Euler–Rayleigh sums for a finite-range well in three dimensions

(a) A particle in three dimensions has H = p² − λv, with ħ = 1, v = 1/r for r < 1 and v = 0 beyond. Enclose the coupling λ₁ above which it has a negative level. Also bound the next such coupling λ₂ with the same symmetry.
(b) Enclose the coupling λ₁ above which it has a negative level with angular momentum ℓ = 1. The rest is as in (a).
(c) Enclose the coupling λ₁ above which it has a negative level with angular momentum ℓ = 2. The rest is as in (a).

Bounds are rounded outwards (lower ones down, upper ones up). Gaps and percentages come from the rounded numbers as printed.

(a) The lowest state f is radial. Here ∇²f = f″ + 2f′/r, with weight r². At zero energy f ∝ 1/r outside, so f′(1) = −f(1). The regular solution of −∇²f = λvf is Σ(−λ)ᵏfₖ, with f₀ = 1, and each rⁿ in vfₖ puts rⁿ⁺²/((n + 2)(n + 3)) into fₖ₊₁. With cₖ = fₖ(1) + fₖ′(1), Σ(−λ)ᵏcₖ is entire of order ½ and equals Π(1 − λ/λⱼ). Newton's identities give sₖ = Σλⱼ⁻ᵏ, and sₖ^(−1/k) < λ₁ < sₖ₋₁/sₖ.

Order 1:
  f₁ = r/2
  c₁ = 1
  s₁ = c₁ = 1
so λ₁ ≥ 1.

Order 2:
  f₂ = r²/12
  c₂ = 1/4
  s₂ = c₁s₁ − 2c₂ = 1 − 1/2 = 1/2
so λ₁ ≥ 1.414 and λ₁ ≤ 2.

Order 3:
  f₃ = r³/144
  c₃ = 1/36
  s₃ = c₁s₂ − c₂s₁ + 3c₃ = 1/2 − 1/4 + 1/12 = 1/3
so λ₁ ≥ 1.4422 and λ₁ ≤ 1.5.

Order 4:
  f₄ = r⁴/2880
  c₄ = 1/576
  s₄ = c₁s₃ − c₂s₂ + c₃s₁ − 4c₄ = 1/3 − 1/8 + 1/36 − 1/144 = 11/48
so λ₁ ≥ 1.44531 and λ₁ ≤ 1.45455.

Order 5:
  f₅ = r⁵/86400
  c₅ = 1/14400
  s₅ = c₁s₄ − c₂s₃ + c₃s₂ − c₄s₁ + 5c₅ = 11/48 − 1/12 + 1/72 − 1/576 + 1/2880 = 19/120
so λ₁ ≥ 1.445724 and λ₁ ≤ 1.447369.

So 1.445724 ≤ λ₁ ≤ 1.447369, a gap of 0.11% of λ₁ itself. Numerically (uncertified) λ₁ ≈ 1.4457965. On the same scale the lower bounds 1.000000, 1.414000, 1.442200, 1.445310 and 1.445724 miss it by 31%, 2.2%, 0.25%, 0.034% and 0.0050%, and the upper bounds 2.000000, 1.500000, 1.454550 and 1.447369 by 38%, 3.7%, 0.61% and 0.11%.

Removing the first term from s₂, which works best, gives λ₂ ≥ (1/2 − 1/1.447369²)^(−1/2) ≥ 6.6, against about 7.62 (uncertified).

(b) Writing ψ = rYf(r), with Y a spherical harmonic, makes f a radial function in 5 dimensions, with ∇²f = f″ + 4f′/r and weight r⁴. At zero energy f ∝ 1/r³ outside, so f′(1) = −3f(1). The regular solution of −∇²f = λvf is Σ(−λ)ᵏfₖ, with f₀ = 1, and each rⁿ in vfₖ puts rⁿ⁺²/((n + 2)(n + 5)) into fₖ₊₁. With cₖ = fₖ(1) + fₖ′(1)/3, Σ(−λ)ᵏcₖ is entire of order ½ and equals Π(1 − λ/λⱼ).

Order 1:
  f₁ = r/4
  c₁ = 1/3
  s₁ = c₁ = 1/3
so λ₁ ≥ 3.

Order 2:
  f₂ = r²/40
  c₂ = 1/24
  s₂ = c₁s₁ − 2c₂ = 1/9 − 1/12 = 1/36
so λ₁ ≥ 6 and λ₁ ≤ 12.

Order 3:
  f₃ = r³/720
  c₃ = 1/360
  s₃ = c₁s₂ − c₂s₁ + 3c₃ = 1/108 − 1/72 + 1/120 = 1/270
so λ₁ ≥ 6.46 and λ₁ ≤ 7.5.

Order 4:
  f₄ = r⁴/20160
  c₄ = 1/8640
  s₄ = c₁s₃ − c₂s₂ + c₃s₁ − 4c₄ = 1/810 − 1/864 + 1/1080 − 1/2160 = 7/12960
so λ₁ ≥ 6.559 and λ₁ ≤ 6.858.

Order 5:
  f₅ = r⁵/806400
  c₅ = 1/302400
  s₅ = c₁s₄ − c₂s₃ + c₃s₂ − c₄s₁ + 5c₅ = 7/38880 − 1/6480 + 1/12960 − 1/25920 + 1/60480 = 11/136080
so λ₁ ≥ 6.5838 and λ₁ ≤ 6.6819.

So 6.5838 ≤ λ₁ ≤ 6.6819, a gap of 1.5% of λ₁ itself. Numerically (uncertified) λ₁ ≈ 6.59365. On the same scale the lower bounds 3.0000, 6.0000, 6.4600, 6.5590 and 6.5838 miss it by 55%, 9.0%, 2.0%, 0.53% and 0.15%, and the upper bounds 12.0000, 7.5000, 6.8580 and 6.6819 by 82%, 14%, 4.0% and 1.3%.

Removing the first term from s₃, which works best, gives λ₂ ≥ (1/270 − 1/6.6819³)^(−1/3) ≥ 14.1, against about 17.7 (uncertified).

(c) Writing ψ = r²Yf(r), with Y a spherical harmonic, makes f a radial function in 7 dimensions, with ∇²f = f″ + 6f′/r and weight r⁶. At zero energy f ∝ 1/r⁵ outside, so f′(1) = −5f(1). The regular solution of −∇²f = λvf is Σ(−λ)ᵏfₖ, with f₀ = 1, and each rⁿ in vfₖ puts rⁿ⁺²/((n + 2)(n + 7)) into fₖ₊₁. With cₖ = fₖ(1) + fₖ′(1)/5, Σ(−λ)ᵏcₖ is entire of order ½ and equals Π(1 − λ/λⱼ).

Order 1:
  f₁ = r/6
  c₁ = 1/5
  s₁ = c₁ = 1/5
so λ₁ ≥ 5.

Order 2:
  f₂ = r²/84
  c₂ = 1/60
  s₂ = c₁s₁ − 2c₂ = 1/25 − 1/30 = 1/150
so λ₁ ≥ 12.2 and λ₁ ≤ 30.

Order 3:
  f₃ = r³/2016
  c₃ = 1/1260
  s₃ = c₁s₂ − c₂s₁ + 3c₃ = 1/750 − 1/300 + 1/420 = 1/2625
so λ₁ ≥ 13.79 and λ₁ ≤ 17.5.

Order 4:
  f₄ = r⁴/72576
  c₄ = 1/40320
  s₄ = c₁s₃ − c₂s₂ + c₃s₁ − 4c₄ = 1/13125 − 1/9000 + 1/6300 − 1/10080 = 31/1260000
so λ₁ ≥ 14.19 and λ₁ ≤ 15.49.

Order 5:
  f₅ = r⁵/3628800
  c₅ = 1/1814400
  s₅ = c₁s₄ − c₂s₃ + c₃s₂ − c₄s₁ + 5c₅ = 31/6300000 − 1/157500 + 1/189000 − 1/201600 + 1/362880 = 47/28350000
so λ₁ ≥ 14.324 and λ₁ ≤ 14.841.

So 14.324 ≤ λ₁ ≤ 14.841, a gap of 3.6% of λ₁ itself. Numerically (uncertified) λ₁ ≈ 14.3957. On the same scale the lower bounds 5.000, 12.200, 13.790, 14.190 and 14.324 miss it by 65%, 15%, 4.2%, 1.4% and 0.50%, and the upper bounds 30.000, 17.500, 15.490 and 14.841 by 108%, 22%, 7.6% and 3.1%.

Removing the first term from s₃, which works best, gives λ₂ ≥ (1/2625 − 1/14.841³)^(−1/3) ≥ 23.7, against about 30.6 (uncertified).